Rydberg blockade on a triangulated polyhedron with 22 vertices, at detuning Δ = 2

Among 22 atoms, the blockaded pairs are the path 1–2–…–22, 1–3, 1–4, 1–5, 1–11, 2–9, 2–10, 2–11, 3–8, 3–9, 4–6, 4–7, 4–8, 5–11, 5–16, 5–17, 6–17, 6–18, 7–18, 7–19, 8–14, 8–19, 9–13, 9–14, 10–12, 10–13, 11–16, 12–15, 12–16, 13–15, 14–19, 14–20, 15–20, 15–21, 16–21, 17–21, 17–22, 18–22, 19–22, 20–22. No such pair may be doubly excited. In units of half the Rabi frequency, H = −Σ σˣᵢ − Δk on the allowed configurations, where k counts excited atoms and Δ = 2. Bound the lowest energy E₀.

Bounds, including those on Hψ/ψ, ⟨k⟩ and the cliques' levels, are rounded outwards (lower ones down, upper ones up). Widths come from the printed bounds.

Keeping the blockade only inside the cliques {1,4,5}, {2,10,11}, {3,8,9}, {6,7,18}, {12,13,15}, {14,19,20}, {16}, {17,21,22} enlarges the space, which can only lower the energy. Each clique is then a superatom whose drive grows as √size, with lowest level −(2 + √(4 + 4×3))/2 = −3 and −(2 + √(4 + 4×1))/2 > −2.415, so E₀ ≥ −7×3 − 2.415 = −23.415.

Off-diagonal elements are ≤ 0, so E₀ ≥ min Hψ/ψ for any ψ > 0 (Barta). The N(k) configurations with k excitations leave at most F(k) atoms free to be excited. Take ψ = 0.86ᵏ. Then Hψ/ψ (last column) is lowest for an excited set that leaves the most free:
k | N | such a set | its free atoms | F | −k/0.86 − 2k − 0.86F ≥
0 | 1 | {} | {1…22} | 22 | −18.92
1 | 22 | {1} | {6…10,12…22} | 16 | −16.93
2 | 171 | {1,6} | {8,9,10,12…16,19,20,21,22} | 12 | −16.65
3 | 570 | {1,6,8} | {10,12,13,15,16,20,21,22} | 8 | −16.37
4 | 791 | {1,6,8,10} | {15,16,20,21,22} | 5 | −16.96
5 | 374 | {1,6,8,10,16} | {20,22} | 2 | −17.54
6 | 35 | {1,6,8,10,15,22} | {} | 0 | −18.98
So this ψ gives E₀ ≥ −18.98. From above, ψ = 1ᵏ weights the rows by N×1ᵏ ≈ 1, 22, 171, 570, 791, 374, 35. The unrounded weights give ⟨k⟩ ≥ 3.726, so E₀ ≤ −(2 + 2/1)⟨k⟩ ≤ −14.90.

Now let ψ be any function of k. Barta gives E₀ ≥ −17.19 if every ratio r(k) = ψ(k+1)/ψ(k) has F(k)r(k) ≤ 17.19 − 2k − k/r(k−1). Rounding each down:
  r(0) = 17.19/22 → 0.7813
  r(1) = (17.19 − 2 − 1/0.7813)/16 → 0.8693
  r(2) = (17.19 − 4 − 2/0.8693)/12 → 0.9074
  r(3) = (17.19 − 6 − 3/0.9074)/8 → 0.9854
  r(4) = (17.19 − 8 − 4/0.9854)/5 → 1.0261
  r(5) = (17.19 − 10 − 5/1.0261)/2 → 1.1585
and finally 17.19 − 12 − 6/1.1585 ≈ 0.011 ≥ 0. This is a tridiagonal eigenproblem with squared off-diagonals (k+1)F(k) = 22, 32, 36, 32, 25, 12. Rayleigh's upper bound replaces F(k) by its mean (k+1)N(k+1)/N(k), giving 22, 2²×171/22 ≈ 31.1, 3²×570/171 ≈ 30.0, 4²×791/570 ≈ 22.2, 5²×374/791 ≈ 11.8, 6²×35/374 ≈ 3.37.

Barta's and Rayleigh's bounds, each optimized separately, with parameters counted after symmetry and widths relative to the 3.7177 that driving provably gains below −12:
  ψ(k), from the two tridiagonal eigenvalues (6 parameters): [−17.1882, −15.0529], 57%
  a factor per excited atom (5 parameters): [−18.9615, −15.2338], 100%
  × a function of k (10 parameters): [−17.1882, −15.3357], 50%
  × a factor per free atom (15 parameters): [−16.4685, −15.6262], 23%
  × second-neighbour pair factors (29 parameters, 0.1 s): [−16.2710, −15.6618], 16%
  eigenvector (all 1964 configurations): [−15.7178, −15.7177]

Eigenvectors also give E₀ ≥ −14.6248 at Δ = 1.75 and −16.8849 at 2.25. By concavity in Δ, the ground state's ⟨k⟩ lies between 4(15.7177 − 14.6248) = 4.3716 and 4(16.8849 − 15.7177) = 4.6688.